Classical spins with compass terms on the square-octagon lattice, with J₁, K₁ and J₂

The infinite square-octagon lattice consists of the integer points (x, y) with exactly one coordinate divisible by 3, with metric R² = x² + y². Each site has a classical unit vector S in three dimensions, and each pair of class 1 has the energy J₁ S·S′ + K₁(n·S)(n·S′) and each pair of class 2 has the energy J₂ S·S′. For the separation (x, y) from S to S′, n is the shortest integer vector along (x, y, 0).

class | R² | example | pairs per site
1 | 1 | (1,0) to (2,0) | 1/2
2 | 2 | (1,0) to (0,1) | 1

Bound the ground-state energy per site, E₀, for (J₁, K₁, J₂) = (6, −5, −1), (1, −2, 3), (−1, 3, 3) and (−3, 4, 1).

Decimal bounds are rounded outwards (lower ones down, upper ones up). Gaps come from the printed bounds.

The Luttinger–Tisza method relaxes |S| = 1 on every site to ⟨|S|²⟩ = 1 on average. The energy is then a quadratic form in Fourier modes, so E₀ ≥ min λ(k), where λ is the lowest eigenvalue of Λ = ½ Σ M e^(ik·r), summed over the separations r from one sublattice to another, with M the matrix of a bond S·MS′. Here k·r = ux + vy, and the sublattices are those of (0,1), (1,0), (0,2) and (2,0). The nonzero upper entries are
Λ(1x,2x) = Λ(1y,2y) = Λ(1z,2z) = (1/2)J₂ e^(i(u−v))
Λ(1x,3x) = Λ(1z,3z) = (1/2)J₁ e^(iv)
Λ(1x,4x) = Λ(1y,4y) = Λ(1z,4z) = Λ(2x,3x) = Λ(2y,3y) = Λ(2z,3z) = (1/2)J₂ e^(i(−u−v))
Λ(1y,3y) = (1/2)J₁ e^(iv) + (1/2)K₁ e^(iv)
Λ(2x,4x) = (1/2)J₁ e^(iu) + (1/2)K₁ e^(iu)
Λ(2y,4y) = Λ(2z,4z) = (1/2)J₁ e^(iu)
Λ(3x,4x) = Λ(3y,4y) = Λ(3z,4z) = (1/2)J₂ e^(i(−u+v))

Symmetric points of the zone, with some exact eigenvalues, are:
k₁ = (0°, 0°): (−J₁ − K₁)/2 (×2), (J₁ − 2J₂)/2, −J₁/2 (×4), (J₁ + 2J₂)/2, and four more
k₂ = (60°, 0°): (−J₁ − K₁)/2, −J₁/2 (×2), J₁/2 (×2), (J₁ + K₁)/2, and six more
k₃ = (60°, 60°): (−J₁ − 2J₂)/2, J₁/2 (×4), (2J₂ − J₁)/2, (J₁ + K₁)/2 (×2), and four more

For (6, −5, −1), the largest singular value of M is 6 in class 1 and 1 in class 2, so term by term E₀ ≥ −(1/2)·6 − 1 = −4.
In floating point, λ = −3, −3.2656, −4 at the symmetric points. The least found is −4, at k₃.
Collinear spins with periods (3,3), (3,−3), pointing along [0,0,−1] at (1,0), (0,1), (0,−1), (−1,0); [0,0,1] at (2,0), (0,2), (4,0), (3,1), have energies per site, coupling by coupling, of (−3, 0, −1) and E = −4. So E₀ = −4.

For (1, −2, 3), the largest singular value of M is 1 in class 1 and 3 in class 2, so term by term E₀ ≥ −(1/2)·1 − 3 = −7/2.
Here λ = −3.0414, −7/2, −7/2 at the symmetric points. The least found is −7/2, at k₂ and k₃.
Collinear spins with periods (3,3), (3,−3), pointing along [0,0,1] at (1,0), (0,2), (−1,0), (3,1); [0,0,−1] at (0,1), (2,0), (0,−1), (4,0), have energies (−1/2, 0, −3) and E = −7/2. So E₀ = −7/2.

For (−1, 3, 3), the largest singular value of M is 2 in class 1 and 3 in class 2, so term by term E₀ ≥ −(1/2)·2 − 3 = −4.
Here λ = −7/2, −3.7604, −3.3423 at the symmetric points. The least found is −3.7604, at k₂. A grid of N steps along each reciprocal period misses at most B(2π/N)²/8, where B sums bounds on Λ's second derivatives in those phases. With B = 8/9, the grids N = 8, 64, 8192 (refined only where needed, in interval arithmetic) each have the least λ = −3.760399, and so prove E₀ ≥ −3.829, −3.7615, −3.7604, in 0.2 s.
Coplanar spins, optimized in the 16-site cell with periods (6,0), (0,6) (directions not listed), have energies (0.041682, −0.812524, −2.989557) and E ≤ −3.7603. So −3.7604 ≤ E₀ ≤ −3.7603. Relative to the size of the upper bound, the gaps were 6.4% (terms) and 0.0027% (Luttinger–Tisza, all from the grid and rounding).

For (−3, 4, 1), the largest singular value of M is 3 in class 1 and 1 in class 2, so term by term E₀ ≥ −(1/2)·3 − 1 = −5/2.
Here λ = −5/2, −2.1180, −3/2 at the symmetric points. The least found is −5/2, at k₁.
Collinear spins with periods (3,0), (0,3), pointing along [0,0,−1] at (1,0), (2,0); [0,0,1] at (0,1), (0,2), have energies (−3/2, 0, −1) and E = −5/2. So E₀ = −5/2.